Second-order perturbation theory made rigorous: a lower bound on the ⁴S° energy of Sc¹⁶⁺

In Sc¹⁶⁺, N = 5 electrons move around a fixed nucleus of charge Z = 21. In atomic units their nonrelativistic Hamiltonian is H = Σ h_i + Σ 1/r_ij, with h = −½∇² − Z/r and the second sum over the 10 pairs. We bound E, the lowest energy with total spin S = 3/2, orbital angular momentum L = 0 and odd parity, in the continuum and not just in a basis set. H conserves those and the z components of S and L, so we fix them all. States and levels of H always mean those of this sector. Working is shown rounded, but the final bounds have been verified in interval arithmetic from the exact integrals. Bounds on E are rounded outwards, and the windows between them come from the printed numbers. Some other working uses unrounded values, so its last digits may not match, and a number printed as zero may only be small.

Shells and pairs
The levels of h are −Z²/2n², which is −220.5 for the K shell (1s) and −55.125 for the L shell (2s and 2p). Call everything orthogonal to them external, or X. There h ≥ −Z²/18 = −24.5. The lowest occupation of the shells is K²L³, with a one-electron energy of −(11/8)Z² = −606.375. Its only ⁴S° term comes from the configuration 1s² 2p³. Call it Φ. Here are the hydrogenic pair states ψ, with the mean number of pairs that Φ has in each. The last column is the squared norm of the part of ψ/r₁₂ in which both electrons are external.
pair | number | ⟨r₁₂⟩ | ⟨1/r₁₂⟩ | both external
1s² ¹S | 1 | 0.1042 | 13.12 | 84.5
1s2s ¹S | 0 | 0.2938 | 4.868 | –
1s2s ³S | 0 | 0.2982 | 3.947 | –
1s2p ¹P° | 3/2 | 0.2433 | 5.457 | 8.33
1s2p ³P° | 9/2 | 0.2563 | 4.740 | 1.93
2s² ¹S | 0 | 0.4031 | 3.158 | –
2s2p ¹P° | 0 | 0.3203 | 4.020 | –
2s2p ³P° | 0 | 0.4241 | 2.789 | –
2p² ¹S | 0 | 0.3253 | 4.553 | –
2p² ³P | 3 | 0.3438 | 3.445 | 1.59
2p² ¹D | 0 | 0.3364 | 3.888 | –
The pairs 2s² ¹S and 2p² ¹S have the same symmetry. The element between them is 0.08989 for r₁₂.

The upper bound
Summed over the pairs, the repulsion is 13.12 + (3/2)·5.457 + (9/2)·4.740 + 3·3.445 = 53.0, so the hydrogenic state has the energy −553.4. With Z − q in place of Z in its orbitals, it has −(11/8)(Z² − q²) + 2.523(Z − q). That is least at q = 0.917, and gives E ≤ −554.5. Hydrogenic orbitals with the separate charges 20.6 for 1s and 18.7 for 2p give E ≤ −555.5.

Floors under the other states
Bazley's inequality says that 1/r₁₂ ≥ Π(Π r₁₂ Π)⁻¹Π for any projector Π on pair states. For each pair we may choose Π according to where the other electrons are, since that commutes with everything that acts on the pair. Take Π to project on the KK, KL or LL pair states, whichever makes the number of K electrons 2. The resulting Hamiltonian conserves the occupation of the shells. With two K electrons, each pair within the K and L shells keeps a repulsion of 1/⟨r₁₂⟩. The exception is 2s² ¹S with 2p² ¹S, whose 2 × 2 matrix has to be inverted. That gives them 2.644 and 3.276, with −0.7305 between them. All other pairs keep nothing.

In K²L²X, the K and L electrons must have spin 1. Of such terms, 1s² 2s 2p ³P° keeps the least repulsion, 9.600 + (1/2)·3.403 + (3/2)·3.354 + (1/2)·4.111 + (3/2)·3.902 + 2.358 = 26.6. In the same way, each other occupation that occurs in the sector has a floor under its energy.
occupation | one-electron energy ≥ | lowest term | repulsion kept | floor
K²L²X | −575.8 | 1s² 2s 2p ³P° | 26.6 | −549.2
K²LX² | −545.1 | 1s² 2s ²S | 16.3 | −528.8
KL⁴ | −441.0 | – | 0 | −441.0
KL³X | −410.4 | – | 0 | −410.4
KL²X² | −379.8 | – | 0 | −379.8
L⁵ | −275.6 | – | 0 | −275.6
L⁴X | −245.0 | – | 0 | −245.0
L³X² | −214.4 | – | 0 | −214.4
Of the remaining occupations that symmetry doesn't rule out, K²X³ has the lowest floor, −504.9.
Φ itself keeps a repulsion of 42.1, for an energy of −564.3. So far, then, E ≥ −564.4.

Treating Φ exactly
We needn't give up any repulsion in Φ. Let μ = ⟨Φ|H|Φ⟩ = −553.4, and let R = (H − μ)Φ be the residual. Divide the states orthogonal to Φ into parts, such that H is at least the operator that equals μ + g_c on part c, and let w_c be the squared norm of R in that part. For a state aΦ + Σ χ_c, completing the square in each χ_c gives
⟨H − μ + x⟩ ≥ x|a|² + Σ [2 Re(a⟨χ_c|R⟩) + (x + g_c)|χ_c|²] ≥ [x − Σ w_c/(x + g_c)]|a|².
So E ≥ μ − x whenever every x + g_c is positive and x ≥ Σ w_c/(x + g_c). This is the Feshbach–Schur, or Löwdin, bound. Each gap g_c is a floor less μ.

Since Φ is an eigenstate of Σ h_i, R is just the part of (Σ 1/r_ij)Φ that is orthogonal to Φ. Its weight in KL²X² is (3/2)·8.33 + (9/2)·1.93 = 21.2. Its weight in K²L²X can be estimated from the spherical mean Y(r) of the potential that an outer electron feels from the others. The external part of Y times its orbital has a squared norm of ⟨Y²⟩ less the part within K and L, which is 360.2 − 317.8 = 42.5 for 2p. That adds up to 127 over the outer electrons, and with exchange and the other moves it is 101. Its whole squared norm is the variance σ² = 270, and the lowest gap is g = 4.2. Temple's inequality would give x = σ²/g = 63.6. Our inequality with a single part needs x(x + 4.2) = 270, or x = 14.4. But not all of R lies at the lowest floor. With one part for each occupation, x = 8.7:
part | weight w | gap g | w/(x + g)
K²L²X | 101 | 4.2 | 7.8
K²LX² | 4.77 | 24.6 | 0.1
KL⁴ | 16.5 | 112.4 | 0.1
KL³X | 37.9 | 143.0 | 0.2
KL²X² | 21.2 | 173.6 | 0.1
L⁵ | 0.212 | 277.8 | 0.0
L⁴X | 3.83 | 308.4 | 0.0
L³X² | 84.5 | 339.0 | 0.2

Step 1
We can divide a part further by the hydrogenic shell n of its external electrons, counting the continuum as n = ∞. Beyond shell n, each has h ≥ −Z²/2(n + 1)². At each step we try separating the next shell wherever we can, as far as n = 4 for one external electron and n = 3 for two.

The Hamiltonian H′ behind the floors discards D = H − H′ ≥ 0, whose mean in Φ is Δ = 53.0 − 42.1 = 10.9. With P = |Φ⟩⟨Φ|, our bound amounts to dropping (1 − P)D(1 − P). If we drop (1 − τP)D(1 − τP) instead, R is multiplied by τ, and Φ loses (1 − τ)²Δ. Writing s = Σ w_c/(x + g_c), the condition becomes x ≥ (1 − τ)²Δ + τ²s, which at the best τ is x ≥ sΔ/(s + Δ).

Of the six divisions that we try, we list the best two.
try | x falls by
separate n = 3 in K²L²X | 1.8
separate n = 3 in K²LX² | 0.0
use the discarded repulsion | 3.2
So we use the discarded repulsion. Then x = 5.5, with s = 11.2.

Step 2
Of the six divisions that we try, we list the best three.
try | x falls by
separate n = 3 in K²L²X | 0.9
separate n = 3 in K²LX² | 0.0
separate n = 3 in KL³X | 0.0
So we separate n = 3 in K²L²X. Then x = 4.6, with:
part | weight w | gap g | w/(x + g)
K²L²X with n = 3 for X | 32.3 | 4.2 | 3.6
K²L²X with n ≥ 4 for X | 68.7 | 15.0 | 3.5

Step 3
The floors don't need any repulsion in Φ. So where Π would put a pair's electron back in the L shell to make K²L³, we can instead project on pairs with that electron in shell n = 3. The largest eigenvalue of r₁₂ is under 13.62/Z with a K partner and 16.81/Z with an L partner, so that shell's floor in K²L²X rises by 21(2/13.62 + 2/16.81) = 5.6. But Φ then keeps only its KK repulsion, so Δ grows to 43.4.

Of the six divisions that we try, we list the best three.
try | x falls by
separate n = 4 in K²L²X | 0.2
separate n = 3 in K²LX² | 0.0
separate n = 3 in KL³X | 0.0
let the n = 3 electron of K²L²X feel the repulsion | −0.9
We keep a try only if it lowers x by at least 0.2, before rounding. Here none does, so we stop.

The proof
Take x = 4.7. The lowest gap of any state is 4.2, so every x + g_c is positive, and Σ w_c/(x + g_c) = 32.263/8.9461 + 68.709/19.665 + 4.7724/29.304 + 16.482/117.10 + 37.915/147.72 + 21.188/178.35 + 0.21243/282.47 + 3.8298/313.10 + 84.488/343.72 = 8.04. With Δ = 10.92, that makes sΔ/(s + Δ) = 4.63 ≤ x. So E ≥ μ − 4.7, with μ ≥ −553.4.

Result
−558.1 ≤ E ≤ −555.5. The window of 2.6 is 4.9% of the hydrogenic state's repulsion, where Bazley's inequality alone left 8.9. For comparison, we try the hydrogenic states of six other terms, each at its best q. Only 1s² 2s² 2p with 1s² 2p³ ²P° comes out below our window. It has a repulsion of 2.328Z, so with q = 0.846 its energy is at most −558.4. That proves that the lowest ⁴S° state lies at least 0.3 above the lowest ²P° state.